Barta's bound for the Heisenberg model on a 20-site fragment of the simple cubic lattice

For 20 spins 1/2, H = Σ Sᵢ·Sⱼ over 32 bonds: 1–3, 1–11, 2–5, 2–12, 3–4, 3–6, 3–13, 4–5, 4–7, 4–14, 5–8, 5–15, 6–7, 6–9, 6–16, 7–8, 7–17, 8–10, 8–18, 9–19, 10–20, 11–13, 12–15, 13–14, 13–16, 14–15, 14–17, 15–18, 16–17, 16–19, 17–18, 18–20. Bound the lowest energy E with total Sᶻ = 0, and the step from E to the lowest energy with Sᶻ = 1.

Bounds are rounded outwards (lower ones down, upper ones up) unless marked “about”. Errors and the step's range come from the printed bounds.

Rotating the sublattice {1,2,4,6,8,13,15,17,19,20} by π about z (Marshall) makes every exchange element −1/2, so E ≥ min Hψ/ψ for any ψ > 0 on the 184,756 configurations with 10 spins down. By Lieb–Mattis the ground state has spin (10 − 10)/2 = 0, so E is its energy. If a counts antiparallel bonds, ψ = 1 has Hψ/ψ = 8 − a. As a is at most 32 and averages 32×2×10×10/(20×19) = 320/19, −24 ≤ E ≤ −8.842.

Take ψ = tᵃ with t = 1.26. Exchanging an antiparallel bond's spins adds −½t^(the change in a) to the diagonal energy. The worst configuration at each a:
a | configurations | down spins of the worst | Hψ/ψ
32 | 2 | {3,5,7,9,10,11,12,14,16,18} | −8 − ½(4t⁻² + 8t⁻⁴ + 20t⁻⁶) ≥ −13.346
30 | 8 | {2,3,5,7,9,10,11,14,16,18} | −7 − ½(t² + 4t⁻² + 10t⁻⁴ + 15t⁻⁶) ≥ −12.912
28 | 64 | {1,5,7,9,10,12,13,14,16,18} | −6 − ½(t² + 2 + 8t⁻² + 10t⁻⁴ + 7t⁻⁶) ≥ −13.172
26 | 394 | {1,2,4,7,9,10,13,15,16,18} | −5 − ½(26t⁻²) ≥ −13.189
24 | 1880 | {3,4,5,9,10,11,12,16,17,18} | −4 − ½(4t² + 20t⁻²) ≥ −13.475
22 | 8378 | {2,3,4,6,7,10,11,15,18,19} | −3 − ½(4t² + 8 + 10t⁻²) ≥ −13.325
20 | 25,624 | {1,5,8,9,10,12,13,14,16,17} | −2 − ½(8t² + 6 + 6t⁻²) ≥ −13.241
18 | 49,748 | {1,2,9,10,13…18} | −1 − ½(2t⁶ + 4t² + 8 + 4t⁻²) ≥ −13.437
16 | 54,494 | {2,9,10,11,13…18} | −½(3t⁶ + 4t² + 6 + 3t⁻²) ≥ −13.123
14 | 32,164 | {3…12} | 1 − ½(4t⁶ + 4t² + 4 + 2t⁻²) ≥ −12.809
12 | 10,032 | {2…11} | 2 − ½(5t⁶ + 4t² + 2 + t⁻²) ≥ −12.494
10 | 1834 | {1…10} | 3 − ½(6t⁶ + 4t²) ≥ −12.180
8 | 116 | {1,3,4,6,7,9,13,14,16,17} | 4 − ½(4t⁶ + 2t² + 2) ≥ −6.591
6 | 18 | {1…5,11…15} | 5 − ½(6t⁶) ≥ −7.005
So E ≥ −13.475. Raising t worsens the row a = 18, and lowering it a = 24. Numerically, those values of a hold 6.9% and 18% of the true state's weight.

For comparison, H is the sum of the stars of 2 and 4 bonds around {1,2,4,6,8,13,15,17,19,20}, with the minima −(2 + 2)/4 and −(4 + 2)/4, so E ≥ −4×1 − 6×1.5 = −13.

The eigenvector certifies −11.91843 ≤ E ≤ −11.91842. Barta's and Rayleigh's bounds, each optimized, with parameters counted after symmetry and errors relative to that upper end:
  tᵃ (1 parameter, 0.5 s): −13.468 (13%) and −11.208 (6.0%)
  a factor per bond (7 parameters, 0.6 s): −13.031 (9.3%) and −11.526 (3.3%)
  + pairs at distance 2 (15 parameters, 1 s): −12.772 (7.2%) and −11.760 (1.3%)
  + all pairs (30 parameters, 2 s): −12.508 (4.9%) and −11.848 (0.59%)
Rayleigh's best t is about 1.357, and at its unrounded value Barta's bound is about −19.4.

With 9 spins down, such functions give [−12.016, −11.382]. So by them alone the singlet–triplet gap lies between −12.016 + 11.848 = −0.168 and −11.382 + 12.508 = 1.126, which doesn't even show its sign. That sector's eigenvector certifies [−11.43193, −11.43192], and the two eigenvectors narrow the difference to [0.48649, 0.48651].